Ten quantum particles joined as a tree with two leaves: bounds from springs

Ten distinguishable particles of mass 1 move in the one-dimensional continuum at zero total momentum. They are bonded along 1–2, 1–3, 2–7, 3–4, 4–5, 5–6, 7–8, 8–9, 9–10, and H = Σpᵢ²/2mᵢ + Σ_bonds v(r), with ħ = 1. Bound the ground-state energy E for v = ln r and v = r.

Bounds are rounded outwards (lower ones down, upper ones up), and the constants in their formulas in the safe direction. Percentages come from the printed numbers.

If the kinetic energy is at least Σap², with each p conjugate to its bond, then E is at least the sum of the lowest levels e(a) of ap² + v. The naive split divides each particle's 1/2m equally among its bonds. Any springs kr²/2 on the bonds give a split that wastes nothing: if their ground state has ⟨r²⟩ = (1/2)D on a bond, then a = kD²/2 and p = Σₗ⟨rₗ·r⟩pₗ/⟨r²⟩ (optimized Hall–Post). In the tables D, a and e are rounded down in turn, and sums count each bond of a row. For k = 1 the normal modes' z = ω² solve (z − 2)(z² − 3z + 1)(z² − 5z + 5)(z⁴ − 8z³ + 19z² − 12z + 1) = 0, and are 0.0979, 0.382, 0.824, 1.38, 2, 2.62, 3.18, 3.62, 3.90, so Σω = ΣD ≈ 11.71.
bonds | naive a | D | a
1–2 | 1/4 + 1/4 = 1/2 | 1.27849 | 0.81726
1–3, 2–7 | 1/4 + 1/4 = 1/2 | 1.27932 | 0.81832
3–4, 7–8 | 1/4 + 1/4 = 1/2 | 1.28268 | 0.82263
4–5, 8–9 | 1/4 + 1/4 = 1/2 | 1.29367 | 0.83679
5–6, 9–10 | 1/4 + 1/2 = 3/4 | 1.35817 | 0.92231

For v = ln r, scaling gives e(a) ≥ −0.529838 + (ln a)/2. The best springs obey k ∝ 1/D, solved by iteration (0.1 s) and rounded.
bond | naive e | e at k = 1 | tuned k | D | a | e
1–2 | −0.8765 | −0.6308 | 1 | 1.27866 | 0.81748 | −0.6307
1–3 (×2) | −0.8765 | −0.6301 | 1 | 1.27989 | 0.81905 | −0.6297
3–4 (×2) | −0.8765 | −0.6275 | 0.99 | 1.28971 | 0.82335 | −0.6271
4–5 (×2) | −0.8765 | −0.6190 | 0.97 | 1.31516 | 0.83887 | −0.6177
5–6 (×2) | −0.6737 | −0.5703 | 0.89 | 1.43658 | 0.91837 | −0.5725
Summing over bonds gives E ≥ −7.4829 (naive), −5.5246 (k = 1) and −5.5247 (tuned k). Parabolas α + 2.45 kr²/2 that touch v lie above it, so envelope theory gives Σα + (1/2)Σω ≤ −8.3753 + 5.7504 × √2.45, and E ≤ 0.6255. A Gaussian with variances sD has ⟨H⟩ ≤ 1.4376/s + 4.5 ln s − 4.4562, so E ≤ −5.0911 at s = 0.319. Write it as exp(−ρ²/4s). Any function of this hyperradius ρ sees at most −0.63894∇² + 9 ln ρ − 13.825 in 9 dimensions, the operator that reproduces those terms, so E ≤ −5.1709. On a tree, a product of two-body ground states has no cross terms, so E ≤ 9 e(1) ≤ −4.7685, as e(1) ≤ −0.529837.
Thus −5.5246 ≤ E ≤ −5.1709. Relative to ⟨T⟩ = 4.5, the three splits fall short by 51%, 7.9% and 7.9%, and the envelope misses by 129%. After rounding, tuning the springs gains nothing.

For v = r, scaling gives e(a) ≥ 1.01879 a^(1/3). The best springs obey k ∝ 1/√D, solved by iteration (0.1 s) and rounded.
bond | naive e | e at k = 1 | tuned k | D | a | e
1–2 | 0.8086 | 0.95251 | 1 | 1.27852 | 0.81730 | 0.95252
1–3 (×2) | 0.8086 | 0.95292 | 1 | 1.27939 | 0.81841 | 0.95296
3–4 (×2) | 0.8086 | 0.95459 | 1 | 1.28313 | 0.82321 | 0.95482
4–5 (×2) | 0.8086 | 0.96004 | 0.99 | 1.30068 | 0.83742 | 0.96028
5–6 (×2) | 0.9256 | 0.99169 | 0.96 | 1.38512 | 0.92090 | 0.99118
Summing over bonds gives E ≥ 7.5114 (naive), 8.67099 (k = 1) and 8.67100 (tuned k). Parabolas α + 1.35 kr²/2 that touch v lie above it, so envelope theory gives Σα + (1/2)Σω ≤ 3.3717 + 5.8192 × √1.35, and E ≤ 10.1330. A Gaussian with variances sD has ⟨H⟩ ≤ 1.4548/s + 8.2128 √s, so E ≤ 8.7170 at s = 0.501. Functions of its hyperradius see at most −0.64658∇² + 2.8146 ρ in 9 dimensions, so E ≤ 8.7068. On a tree, a product of two-body ground states has no cross terms, so E ≤ 9 e(1) ≤ 9.1692, as e(1) ≤ 1.0188.
Thus 8.67100 ≤ E ≤ 8.7068. Relative to the best upper bound, the three splits fall short by 14%, 0.41% and 0.41%, and the envelope misses by 16%. Tuning the springs closes under 1% of the gap left at k = 1.